Random isotopes in a harmonic cross-linked ladder: the zero-point energy

Atoms of mass 1 on the infinite cross-linked ladder (two legs, with both diagonals in every square) have one displacement x each. A site has 2 leg bonds, 1 rung bond and 2 diagonal bonds. A bond costs ½K(x_i − x_j)², with K = 2 (leg), 4 (rung) and 1 (diagonal), and each site has a tether x². Independently, with probability 1/3, each atom has its mass multiplied by 1/9.
Bound the quantum ground-state energy per atom, e, with ħ = 1.

Bounds and ranges, including those in percent, are rounded outwards (lower ends down, upper ends up). Gaps and other percentages come from the printed bounds.

Let ξ = 1 or 9 be the factor on an atom's inverse mass, so that ξ_k = ⟨ξᵏ⟩ = 11/3, 83/3, 731/3, 6563/3, 59051/3. With D the force-constant matrix in mass-weighted coordinates, e = ½ tr √D per atom. This is 1.67677 to 1.67678 if every ξ = 1, and 5.03033 to 5.03034 if every ξ = 9. It is jointly concave in the ξ's and, as a trace norm, jointly convex in their square roots. By Jensen's inequality, the uniform crystal with ξ = 11/3 gives e ≤ 3.211, and that with ξ = 25/9 = ⟨√ξ⟩² gives e ≥ 2.794. The latter is also the energy of two pure domains, up to rounding.

At most μ₀ = 1 mode per atom can have ω > 0. The moments μ_k = tr Dᵏ per atom are sums over closed walks on the atoms. Staying has the weight 12/m, and stepping along a bond −K/m. Using one atom j times brings a factor ξ_j:
μ₁ = 12ξ₁ = 44
μ₂ = 144ξ₂ + 26ξ₁² = 39002/9
μ₃ = 1728ξ₃ + 936ξ₁ξ₂ − 96ξ₁³ = 4601480/9
μ₄ = 20736ξ₄ + 14976ξ₁ξ₃ + 7778ξ₂² − 3836ξ₁²ξ₂ + 400ξ₁⁴ = 5130763414/81
μ₅ = 248832ξ₅ + 224640ξ₁ξ₄ + 242040ξ₂ξ₃ − 45960ξ₁²ξ₃ − 49320ξ₁ξ₂² + 18240ξ₁³ξ₂ − 800ξ₁⁵ ≈ 8.066923×10⁹

Now 2e sums ω over the modes, and μ_k sums ω²ᵏ. By Hölder's inequality, e ≤ ½√(μ₀μ₁) ≤ 3.3167 and e ≥ ½√(μ₁³/μ₂) ≥ 2.2168. Polynomials that are nonnegative for ω ≥ 0 and have no odd power beyond ω, summed over the modes, do better:
(ω − 4)²(ω − 11)²(ω² + 30ω + 269) = ω⁶ − 318ω⁴ + 46533ω² − 297000ω + 520784 ≥ 0, so 594000e ≤ 520784μ₀ + 46533μ₁ − 318μ₂ + μ₃, or e ≤ 2.8644.
ω(ω − 5)²(ω − 11)²(311ω³ + 9952ω² + 110801ω + 450560) = 311ω⁸ − 93837ω⁶ + 9560501ω⁴ − 457812575ω² + 1362944000ω ≥ 0, so 2725888000e ≥ 457812575μ₁ − 9560501μ₂ + 93837μ₃ − 311μ₄, or e ≥ 2.5642.

Such polynomials with n double roots need the moments up to μ_2n, and the best roots are Gauss nodes. The moments are exact, from an expansion in the fluctuations of ξ with the listed number of terms.
n | μ_2n/μ_(2n−1) | terms | e ≥ | e ≤ | gap/upper bound | seconds from n − 1 to n
2 | 124 | 620 | 2.573 | 2.860 | 10% | 0.002
3 | 130 | 3218 | 2.740 | 2.829 | 3.1% | 0.006
4 | 135 | 13185 | 2.770 | 2.819 | 1.7% | 0.02
5 | 138 | 50094 | 2.781 | 2.813 | 1.1% | 0.07
6 | 141 | 182072 | 2.7955 | 2.8099 | 0.51% | 0.3
8 | 144 | 2191066 | 2.8046 | 2.8092 | 0.16% | 6
In all, 2.8046 ≤ e ≤ 2.8092.

The random mixture lies 0.3% to 0.6% above two pure domains, so zero-point motion strictly favours demixing. At other probabilities, with n = 7 or the domains for the lower bound:
probability | μ₁ | μ₂ | e ≥ | e ≤ | excess over domains
0.1 | 21.6 | 1380.24 | 2.0121 (domains) | 2.0182 | at most 0.31%
0.25 | 36 | 3258 | 2.5203 | 2.5277 | 0.2% to 0.5%
0.5 | 60 | 6554 | 3.3632 | 3.3705 | 0.2% to 0.6%
0.75 | 84 | 10058 | 4.2007 | 4.2052 | 0.2% to 0.4%
0.9 | 98.4 | 12260.24 | 4.69964 | 4.70145 | 0.09% to 0.14%